Completing the square for a hindered plane rotor

(a) A plane rotor has H = −d²/dθ² + V with V = −(1/2) cos 2θ + cos 4θ, on 2π-periodic functions and in units of its rotational constant. E₀ is its lowest energy among states odd in θ. Bound E₀ from below by factorizing H, and from above by a trial state.
(b) As in (a), with V = −(1/2) cos 2θ + 9 cos 4θ.

Bounds are rounded outwards (lower ones down, upper ones up). Gaps, and the percentages by which bounds miss, come from the rounded numbers as printed.

(a) Writing ψ = f(θ) sin θ turns H into −∇² + V on f, where ∇²f = f″ + 2f′ cot θ, with weight sin²θ, and V gains the constant 1. With c = cos θ ∈ [−1, 1] and the constant 1 included, V = 8c⁴ − 9c² + 5/2.

For real W(θ), integrating ‖f′ + Wf‖² by parts gives H = A†A + U, with A = d/dθ + W and U = V + div W − W², where div W = W′ + 2W cot θ. As A†A ≥ 0, E₀ ≥ inf U, and a number lies under U if the difference can be written with no negative term.

With W = ac sin θ, U = (a² + 8)c⁴ + (−a² + 4a − 9)c² + 5/2 − a, and inf U is largest near a = 0.899. For W = c sin θ,
  div W = 4c² − 1 and W² = c² − c⁴
  U = 9c⁴ − 6c² + 3/2
  U − 1/2 = 9c⁴ − 6c² + 1 = 9(c² − 1/3)² ≥ 0
so E₀ ≥ 1/2 = 0.5.

With W = (bc³ + ac) sin θ, U = b²c⁸ + (2ab − b²)c⁶ + (a² − 2ab + 6b + 8)c⁴ + (−a² + 4a − 3b − 9)c² + 5/2 − a, and inf U is largest near a = 1.26 and b = −1.39. For W = (32c/25 − 7c³/5) sin θ,
  div W = −42c⁴/5 + 233c²/25 − 32/25 and W² = −49c⁸/25 + 693c⁶/125 − 3264c⁴/625 + 1024c²/625
  U = 49c⁸/25 − 693c⁶/125 + 3014c⁴/625 − 824c²/625 + 61/50
  U − 692/625 = (c² − 1/5)²[(1 − c²)(14/5 − 49c²/25) + 1/50] + c⁴/50 ≥ 0
so E₀ ≥ 692/625 = 1.1072.

Upper bound. The mean energy of any trial state is at least E₀. Take f = 1 + c²/2, so that f′ = −c sin θ. Averaging over the normalized measure, ⟨cⁿ⁺²⟩/⟨cⁿ⟩ = (n + 1)/(n + 4) and odd moments vanish, so ⟨c²⟩ = 1/4, ⟨c⁴⟩ = 1/8, ⟨c⁶⟩ = 5/64 and ⟨c⁸⟩ = 7/128. Then
  norm = ⟨c⁴/4 + c² + 1⟩ = 1/32 + 1/4 + 1 = 41/32
  kinetic = ⟨−c⁴ + c²⟩ = −1/8 + 1/4 = 1/8
  potential = ⟨2c⁸ + 23c⁶/4 − 3c⁴/8 − 13c²/2 + 5/2⟩ = 7/64 + 115/256 − 3/64 − 13/8 + 5/2 = 355/256
and E₀ ≤ (1/8 + 355/256)/(41/32) = 387/328 < 1.17988.

A more flexible state does better. Take f = 1 + 2c²/3 − c⁴/3, so that f′ = (4c³/3 − 4c/3) sin θ. With ⟨c¹⁰⟩ = 21/512 and ⟨c¹²⟩ = 33/1024 as well,
  norm = ⟨c⁸/9 − 4c⁶/9 − 2c⁴/9 + 4c²/3 + 1⟩ = 7/1152 − 5/144 − 1/36 + 1/3 + 1 = 1471/1152
  kinetic = ⟨−16c⁸/9 + 16c⁶/3 − 16c⁴/3 + 16c²/9⟩ = −7/72 + 5/12 − 2/3 + 4/9 = 7/72
  potential = ⟨8c¹²/9 − 41c¹⁰/9 + 5c⁸/2 + 104c⁶/9 − 41c⁴/9 − 17c²/3 + 5/2⟩ = 11/384 − 287/1536 + 35/256 + 65/72 − 41/72 − 17/12 + 5/2 = 2143/1536
and E₀ ≤ (7/72 + 2143/1536)/(1471/1152) = 6877/5884 < 1.16877.

So 1.10720 ≤ E₀ ≤ 1.16877, a gap of 2.8% of the height above the bottom of the well (2.20). Numerically (uncertified) E₀ ≈ 1.168602. On the same scale the lower bounds 0.50000 and 1.10720 miss it by 30% and 2.8%, and the upper bounds 1.17988 and 1.16877 by 0.51% and 0.0076%. In the numerical state, and for the last W, ⟨A†A⟩ makes up under 1% of E₀ − 692/625 and ⟨U − 692/625⟩ the rest.

(b) With c = cos θ ∈ [−1, 1] and the constant 1 included, V = 72c⁴ − 73c² + 21/2.

With W = ac sin θ, U = (a² + 72)c⁴ + (−a² + 4a − 73)c² + 21/2 − a, and inf U is largest near a = 1.70. For W = 2c sin θ,
  div W = 8c² − 2 and W² = 4c² − 4c⁴
  U = 76c⁴ − 69c² + 17/2
  U + 43/6 = 76c⁴ − 69c² + 47/3 = 76(c² − 69/152)² + 5/912 ≥ 0
so E₀ ≥ −43/6 > −7.17.

With W = (bc³ + ac) sin θ, U = b²c⁸ + (2ab − b²)c⁶ + (a² − 2ab + 6b + 72)c⁴ + (−a² + 4a − 3b − 73)c² + 21/2 − a, and inf U is largest near a = 6.31 and b = −9.84. For W = (13c/2 − 10c³) sin θ,
  div W = −60c⁴ + 56c² − 13/2 and W² = −100c⁸ + 230c⁶ − 689c⁴/4 + 169c²/4
  U = 100c⁸ − 230c⁶ + 737c⁴/4 − 237c²/4 + 4
  U + 13/5 = 100c⁸ − 230c⁶ + 737c⁴/4 − 237c²/4 + 33/5 = (c² − 3/10)²[100(c² − 17/20)² + 1] + 3/400 ≥ 0
so E₀ ≥ −13/5 = −2.6.

Upper bound. Take f = 1 + 4c², so that f′ = −8c sin θ. Averaging over the normalized measure, ⟨cⁿ⁺²⟩/⟨cⁿ⟩ = (n + 1)/(n + 4) and odd moments vanish, so ⟨c²⟩ = 1/4, ⟨c⁴⟩ = 1/8, ⟨c⁶⟩ = 5/64 and ⟨c⁸⟩ = 7/128. Then
  norm = ⟨16c⁴ + 8c² + 1⟩ = 2 + 2 + 1 = 5
  kinetic = ⟨−64c⁴ + 64c²⟩ = −8 + 16 = 8
  potential = ⟨1152c⁸ − 592c⁶ − 344c⁴ + 11c² + 21/2⟩ = 63 − 185/4 − 43 + 11/4 + 21/2 = −13
and E₀ ≤ (8 − 13)/5 = −1.

A more flexible state does better. Take f = 1 + 11c² − 8c⁴, so that f′ = (32c³ − 22c) sin θ. With ⟨c¹⁰⟩ = 21/512 and ⟨c¹²⟩ = 33/1024 as well,
  norm = ⟨64c⁸ − 176c⁶ + 105c⁴ + 22c² + 1⟩ = 7/2 − 55/4 + 105/8 + 11/2 + 1 = 75/8
  kinetic = ⟨−1024c⁸ + 2432c⁶ − 1892c⁴ + 484c²⟩ = −56 + 190 − 473/2 + 121 = 37/2
  potential = ⟨4608c¹² − 17344c¹⁰ + 21080c⁸ − 7929c⁶ − 863c⁴/2 + 158c² + 21/2⟩ = 297/2 − 5691/8 + 18445/16 − 39645/64 − 863/16 + 79/2 + 21/2 = −2141/64
and E₀ ≤ (37/2 − 2141/64)/(75/8) = −319/200 < −1.59.

So −2.60 ≤ E₀ ≤ −1.59, a gap of 14% of the height above the bottom of the well (7.33). Numerically (uncertified) E₀ ≈ −1.676. On the same scale the lower bounds −7.17 and −2.60 miss it by 75% and 13%, and the upper bounds −1.00 and −1.59 by 9.2% and 1.2%. In the numerical state, and for the last W, ⟨A†A⟩ makes up 12% of E₀ + 13/5 and ⟨U + 13/5⟩ the other 88%.